Glauber dynamics of a lattice gas on the two-leg ladder

Every site of the two-leg ladder (each site has 2 leg bonds and 1 rung bond) has a particle (●) or none (○). A configuration's weight has a factor 3 per leg bond with both ends occupied, 3/2 per rung bond with both ends occupied and 2/3 per particle. At rate 1 each site is redrawn given the rest. Bound the generator's least nonzero decay rate Δ, for all large periodic systems whose length is a multiple of 6 cells.

All bounds and ranges are rounded outwards (lower limits down, upper ones up). The percentage width comes from the printed bounds.

Dobrushin's bound. A one-site difference between two coupled copies heals at rate 1. It spreads to a neighbour no faster than its influence, the total variation by which it changes that neighbour's law. So Δ ≥ 1 − Σ influence. Throughout, outside neighbours are treated as independent, even if shared or adjacent, which only adds cases. A site's law, as one neighbour (the partner) changes, with one row for each value of its odds:
other neighbours | odds ●:○ without the partner | P(●) if the partner is ●, ○ | influence
leg bond:
leg ●, rung ● | 3:1 | 9/10, 3/4 | 3/20
leg ●, rung ○ | 2:1 | 6/7, 2/3 | 4/21
leg ○, rung ● | 1:1 | 3/4, 1/2 | 1/4
leg ○, rung ○ | 2:3 | 2/3, 2/5 | 4/15
rung bond:
leg ●● | 6:1 | 9/10, 6/7 | 3/70
leg ●○ | 2:1 | 3/4, 2/3 | 1/12
leg ○○ | 2:3 | 1/2, 2/5 | 1/10
Here 1 − (2·4/15 + 1·0.1) gives Δ ≥ 11/30.

Pairs. Minus the generator is a sum H of projectors hₓ = 1 − (conditional average over site x), which commute unless adjacent, so H² ≥ H + Σ{h,h′} over bonds. Also {h,h′} ≥ −c(h + h′), with c the two sites' maximal correlation given the rest. The largest distinct values:
bond | their odds without each other | joint weights | c²
leg | 2:3, 2:3 | [[4,2], [2,3]] | 8²/(6·5·6·5) = 16/225
rung | 2:3, 2:3 | [[2,2], [2,3]] | 2²/(4·5·4·5) = 1/100
So the largest c on each bond equals the largest influence, and this gains nothing on Dobrushin.

The coefficient of h may depend on the other sites, which h leaves alone. An exact check shows {h,h′} + ah + a′h′ ≥ 0 with these a, listed by the site's odds without its partner, for partner ●, ○:
leg bond: 3:1 → 0.22, 0.06; 2:1 → 0.24, 0.11; 2:3 → 0.36, 0.21; 1:1 → 0.32, 0.17
rung bond: 6:1 → 0.05, 0.02; 2:1 → 0.12, 0.03; 2:3 → 0.17, 0.09
Over its bonds, a site's a add up to 2·0.22 + 0.05 = 0.49 amid leg ●●, rung ●; 0.06 + 0.32 + 0.12 = 0.5 amid leg ●○, rung ●; 2·0.24 + 0.02 = 0.5 amid leg ●●, rung ○; 0.11 + 0.36 + 0.03 = 0.5 amid leg ●○, rung ○; 2·0.17 + 0.17 = 0.51 amid leg ○○, rung ●; 2·0.21 + 0.09 = 0.51 amid leg ○○, rung ○. The largest possible sum is 0.51, so Δ ≥ 0.49.

Clusters. A semidefinite program shares the products in H² among the bonds and the connected sets of k sites, so that each set's Σb{h,h′} + Σah is ≥ 0 for every boundary. Then Δ ≥ 1 − Σa, summed over the sets that contain a site.
k | shapes | boundary cases | Δ ≥ (each a constant) | Δ ≥ (each a depends on the neighbours) | unknowns in the latter | seconds
2 | 2 | 16 | 0.366 | 0.516 | 14 | 0.03
3 | 2 | 60 | 0.416 | 0.561 | 55 | 0.1
4 | 5 | 173 | 0.465 | 0.581 | 125 | 1
5 | 6 | 482 | 0.485 | 0.585 | 264 | 21
Without the positive products of non-neighbours, k = 5 gives 0.533.

Upper bound. Δ ≤ ⟨H²⟩/⟨H⟩ for any test function. Take Σεₓuₓ, with u = 1, 0 on ●, ○ and ε of one sign. With dₓ = hₓuₓ, the ratio is 1 + 2Σ_bonds Re(ε*ε′)⟨dd′⟩/Σ_sites |ε|²⟨d²⟩. Each average lies between its extremes over all boundary conditions of a surrounding patch:
patch | ⟨d²⟩ | ⟨dd′⟩ leg | ⟨dd′⟩ rung | Δ ≤
6 sites (0.01 s) | 0.119 to 0.158 | −0.0321 to −0.0202 | −0.0108 to −0.0063 | 0.705
10 sites (0.01 s) | 0.124 to 0.132 | −0.0239 to −0.0214 | −0.00771 to −0.00688 | 0.624
14 sites (0.02 s) | 0.124 to 0.127 | −0.0223 to −0.0217 | −0.00715 to −0.00698 | 0.604
20 sites (0.5 s) | 0.1251 to 0.1254 | −0.02183 to −0.02177 | −0.00703 to −0.00701 | 0.597
Per cell, the last is 1 + (−4·0.02177 − 2·0.00701)/(2·0.1254). So 0.585 ≤ Δ ≤ 0.597, a width of 2.0% of the upper bound.